Thermal correlation of the spin-½ XYZ model on the chain at T = 10

The infinite chain has a site at each integer. Bonds join sites that differ by 1. Each site has Pauli matrices X, Y, Z, and H is the sum of XᵢXⱼ + 2 YᵢYⱼ + 4 ZᵢZⱼ over bonds. Bound ⟨Z₁Z₂⟩, where spin 1 is on the site at 0 and spin 2 is on the site at 1, in any equilibrium state at temperature T = 10 that has all of H's symmetries.

Bounds are rounded outwards (lower ones down, upper ones up), unless marked "about". Gaps come from the printed numbers.

In equilibrium no local operator a can lower the free energy, which gives the energy–entropy balance ⟨a†[H,a]⟩/T ≥ ⟨a†a⟩ ln(⟨a†a⟩/⟨aa†⟩). The right side is convex, and so at least its tangent (1 + t)⟨a†a⟩ − c⟨aa†⟩ whenever c ≥ eᵗ.

Let spins 3 and 4 be those at positions −1 and 2. Then [H, X₁] = −4iZ₁Y₂ − 4iZ₁Y₃ + 8iY₁Z₂ + 8iY₁Z₃ and [H, Z₁] = −2iY₁X₂ − 2iY₁X₃ + 4iX₁Y₂ + 4iX₁Y₃, and so on. Symmetry, with complex conjugation, reduces the averages needed below to m₁ = ⟨Z₁Z₂⟩, m₂ = ⟨X₁X₂⟩, m₃ = ⟨Y₁Y₂⟩, m₄ = ⟨Z₂Z₃⟩, m₅ = ⟨Y₂Y₃⟩ and m₆ = ⟨X₂X₃⟩. Each inequality is scaled to whole numbers.

For a lower bound:
a = X₁X₂ − Y₁Y₂ has ⟨a†a⟩ = 2 + 2m₁, ⟨aa†⟩ = 2 + 2m₁ and ⟨a†[H,a]⟩ = −32m₁ − 4m₂ − 8m₃ − 32m₄, and with t = 0, c = 1 gives −8m₁ − m₂ − 2m₃ − 8m₄ ≥ 0.
a = −iY₂ + X₁Z₂ + iY₁ − Z₁X₂ has ⟨a†a⟩ = 4 − 4m₁ − 4m₂ − 4m₃, ⟨aa†⟩ = 4 + 4m₁ + 4m₂ − 4m₃ and ⟨a†[H,a]⟩ = 40 − 72m₁ − 48m₂ − 56m₃ + 32m₄ + 16m₅ + 8m₆, and with t = 3/2, c = 9/2 gives 15 + 26m₁ + 29m₂ − 17m₃ + 4m₄ + 2m₅ + m₆ ≥ 0.
a = −iY₂ − X₁Z₂ − iY₁ − Z₁X₂ has ⟨a†a⟩ = 4 − 4m₁ + 4m₂ + 4m₃, ⟨aa†⟩ = 4 + 4m₁ − 4m₂ + 4m₃ and ⟨a†[H,a]⟩ = 24 − 56m₁ + 16m₂ + 8m₃ + 32m₄ − 16m₅ − 8m₆, and with t = 3/2, c = 9/2 gives 13 + 28m₁ − 33m₂ + 11m₃ + 4m₄ − 2m₅ − m₆ ≥ 0.
a = X₂ − X₁ − iY₁Z₂ + iZ₁Y₂ has ⟨a†a⟩ = 4 − 4m₁ − 4m₂ − 4m₃, ⟨aa†⟩ = 4 + 4m₁ − 4m₂ + 4m₃ and ⟨a†[H,a]⟩ = 48 − 80m₁ − 56m₂ − 64m₃ + 32m₄ + 16m₅ + 8m₆, and with t = 2, c = 15/2 gives 57 + 85m₁ − 59m₂ + 89m₃ + 8m₄ + 4m₅ + 2m₆ ≥ 0.
The positive operator (1 − X₂X₃)(1 − Y₂Y₃) gives 1 − m₄ − m₅ − m₆ ≥ 0.
Added with weights 32, 37, 23, 5, 24, these make 1163 + 1775m₁ − 13m₂ + 5m₃ + 24m₅ ≥ 0. As no m exceeds 1 in size, m₁ ≥ −241/355, about −0.679.

For an upper bound:
a = X₁X₂ + Y₁Y₂ has ⟨a†a⟩ = 2 − 2m₁, ⟨aa†⟩ = 2 − 2m₁ and ⟨a†[H,a]⟩ = −32m₁ − 4m₂ − 8m₃ + 32m₄, and with t = 0, c = 1 gives −8m₁ − m₂ − 2m₃ + 8m₄ ≥ 0.
a = −iY₂ + X₁Z₂ − iY₁ + Z₁X₂ has ⟨a†a⟩ = 4 + 4m₁ − 4m₂ + 4m₃, ⟨aa†⟩ = 4 − 4m₁ + 4m₂ + 4m₃ and ⟨a†[H,a]⟩ = −24 − 56m₁ + 16m₂ − 40m₃ − 32m₄ − 16m₅ + 8m₆, and with t = −1/8, c = 23/26 gives −307 − 1643m₁ + 1123m₂ − 515m₃ − 416m₄ − 208m₅ + 104m₆ ≥ 0.
a = X₂ + X₁ − iY₁Z₂ − iZ₁Y₂ has ⟨a†a⟩ = 4 + 4m₁ + 4m₂ − 4m₃, ⟨aa†⟩ = 4 − 4m₁ + 4m₂ + 4m₃ and ⟨a†[H,a]⟩ = −16 − 48m₁ − 24m₂ − 32m₄ + 16m₅ − 8m₆, and with t = 1/4, c = 9/7 gives −51 − 523m₁ − 79m₂ + 355m₃ − 112m₄ + 56m₅ − 28m₆ ≥ 0.
a = −iY₂ + Z₁X₂ has ⟨a†a⟩ = 2 + 2m₁, ⟨aa†⟩ = 2 − 2m₁ and ⟨a†[H,a]⟩ = −16 − 32m₁ − 8m₂ − 4m₃ − 16m₄, and with t = −1/4, c = 11/14 gives −107 − 439m₁ − 56m₂ − 28m₃ − 112m₄ ≥ 0.
Added with weights 474, 2, 7, 20, these make −3111 − 19519m₁ + 99m₂ − 53m₃ − 64m₄ − 24m₅ + 12m₆ ≥ 0. As no m exceeds 1 in size, m₁ ≤ −2859/19519, about −0.146.

Imposing this for every a on k connected sites, at 12 equally spaced t up to ±1.375, with stationarity and positive density matrices on k + 1 sites, is a semidefinite program. Gaps are relative to the size of a 14-site cluster's uncertified −0.38.
k | shapes of k sites | unknown averages | m₁ ≥ | m₁ ≤ | gap | time
1 | 1 | 3 | −1.000 | 0.147 | 302% | 0.2 s
2 | 1 | 6 | −0.672 | −0.163 | 134% | 0.08 s
3 | 1 | 24 | −0.534 | −0.260 | 72% | 0.3 s
4 | 1 | 63 | −0.462 | −0.319 | 38% | 9 s

At k = 4, the range is [−0.940, 0.987] without the balance inequalities, [−0.901, −0.319] with only the negative t, [−0.462, −0.222] with only the positive t, and [−0.496, −0.316] with four t up to ±1.125. Leaving out stationarity gives [−0.463, −0.311]. At other temperatures, with the t spaced to suit, it is [−0.104, −0.098] at T = 40, [−0.216, −0.187] at T = 20, [−0.817, −0.427] at T = 5 and [−0.896, −0.473] at T = 5/2.